A Peierls distortion of the Hubbard model on the sawtooth chain at n = 1

Spin-½ electrons move on an infinite one-dimensional lattice with sites A and B in each cell. Each cell's bonds, with the far end's cell offset in brackets, are of two types:
  α (base): A–A(1), with t = 1
  β (teeth): A–B, B–A(1), with t = 1.4
Coordination numbers are 4 for A, and 2 for B.

  H = −Σ_bonds t T_ij + Σ_sites U d_i,

with T_ij = Σ_σ (c†_iσ c_jσ + h.c.), n_i = n_i↑ + n_i↓ and d_i = n_i↑ n_i↓. Here U = 10. There is n = 1 electron per site, and e is the ground-state energy per site. A static distortion multiplies t by 1 + u on A–B, and by 1 − u on B–A(1), at an elastic cost Ku² per site, with |u| ≤ 1. For which K does the minimum of Φ = e(u) + Ku² provably lie at u ≠ 0, and where?

Bounds on e, Φ and |u| are rounded outwards (lower ones down, upper ones up), and the limits on K down. Gaps come from the printed numbers.

Lower bounds come from Anderson's argument. In a symmetry-averaged state equivalent terms have equal means, so one cell of H − μ Σ n_i has the same mean as any cluster operator h with the same total coefficient for each type of term. That mean is at least the lowest level of h over all particle numbers. At u ≠ 0 only the symmetries that keep the distortion count, so some types split. The coefficients are optimized on the sites A0 B0 A1 B1, and then on A0 B0 A1 B1 A2 B2 A3, there with T_ij and S_i·S_j allowed on further pairs (S_i the spin at i), in 5 s a point. Sites are named by position, so B1 is site B of cell 1. Upper bounds are from matrix-product states of bond dimension up to 56. The gap between the two is given relative to the energy 0.5300 that the undistorted trial state gains over uncorrelated sites, filled at random so as to minimize just the on-site terms. These have energy 0.

At u = 0, with sites numbered from 1 as listed, the coefficients on four sites, at μ = 5.96, round to
  h = −T_13 − 1.05 T_12 − 1.38 T_23 − 0.37 T_34 + 2.3 d_1 + 7.7 d_3 + 10.04 d_2 − 0.04 d_4 − 1.7 n_1 − 4.26 n_3 − 6.01 n_2 + 0.05 n_4.
With 0, 1, 2, … electrons the lowest levels are about 0.00, −7.14, −12.08, −13.160, −13.154, −13.153, −12.35, −9.01, −3.84. The proved minimum gives e ≥ [−13.1597 + 5.96 × 2]/2 ≥ −0.6199. A separate certificate, not shown, has less rounded coefficients, and its own minimum over all particle numbers gives −0.6158.

At u = 0.5, the coefficients on four sites, at μ = 6.97, round to
  h = −T_13 − 1.89 T_12 − 0.21 T_34 − 0.7 T_23 + 7.68 d_1 + 2.32 d_3 + 10.22 d_2 − 0.22 d_4 − 5.69 n_1 − 1.28 n_3 − 7.08 n_2 + 0.11 n_4.
The levels are about 0.00, −8.58, −14.66, −15.730, −15.730, −15.731, −14.63, −12.42, −7.88. The proved minimum gives e ≥ [−15.7314 + 6.97 × 2]/2 = −0.8957. A separate certificate with less rounded coefficients gives −0.8949.

The table's other lower bounds, including all those on 7 sites, come from separate certificates that are not shown. Unless stated otherwise, what follows uses the better lower bound in each row.
u | lower bound, 4 sites | lower bound, 7 sites | upper bound | gap
0 | −0.6158 | −0.5460 | −0.5300 | 3.0%
0.1 | −0.6289 | −0.5756 | – | –
0.2 | −0.6741 | −0.6302 | −0.6280 | 0.42%
0.3 | −0.7411 | −0.6943 | −0.6926 | 0.32%
0.4 | −0.8154 | −0.7652 | −0.7639 | 0.25%
0.5 | −0.8949 | −0.8422 | −0.8411 | 0.21%
0.6 | −0.9795 | −0.9247 | −0.9238 | 0.17%
0.8 | −1.1620 | −1.1050 | −1.1042 | 0.15%
1 | −1.3591 | −1.3038 | – | –

The lattice distorts if some trial state has Φ below the lower bound at u = 0:
  u = 0.2: (−0.5460 + 0.6280)/0.2² proves it for K < 2.050
  u = 0.3: (−0.5460 + 0.6926)/0.3² proves it for K < 1.628
  u = 0.4: (−0.5460 + 0.7639)/0.4² proves it for K < 1.361
  u = 0.5: (−0.5460 + 0.8411)/0.5² proves it for K < 1.180
  u = 0.6: (−0.5460 + 0.9238)/0.6² proves it for K < 1.049
  u = 0.8: (−0.5460 + 1.1042)/0.8² proves it for K < 0.872
So u ≠ 0 for every K < 2.050. The bound from four sites would reach K < 0.925. If the trial energy at u = 0 were exact, the limit would be 2.450.

A symmetry reverses u, and e is concave in u since H is linear in it. So between grid points e lies above the chords of the lower bounds. At K = 1.6 the best trial state has Φ ≤ −0.6280 + 1.6 × 0.2² ≤ −0.5640.
range of u | slope of the chord | Φ is at least | verdict
0 to 0.1 | −0.296 | −0.5597 | excluded
0.1 to 0.2 | −0.546 | −0.5676 | possible
0.2 to 0.3 | −0.641 | −0.5663 | possible
0.3 to 0.4 | −0.709 | −0.5503 | excluded
0.4 to 0.5 | −0.77 | −0.5092 | excluded
0.5 to 0.6 | −0.825 | −0.4422 | excluded
0.6 to 0.8 | −0.9015 | −0.3487 | excluded
0.8 to 1 | −0.994 | −0.0810 | excluded
Solving for the crossings, and rounding outwards, leaves 0.12 ≤ |u| ≤ 0.24.

At K = 1.1, u = 0.3 gives Φ ≤ −0.5936, which leaves 0.25 ≤ |u| ≤ 0.37. At K = 3, u = 0 gives Φ ≤ −0.5300, which leaves |u| ≤ 0.17. At K = 10, u = 0 gives Φ ≤ −0.5300, which leaves |u| ≤ 0.06.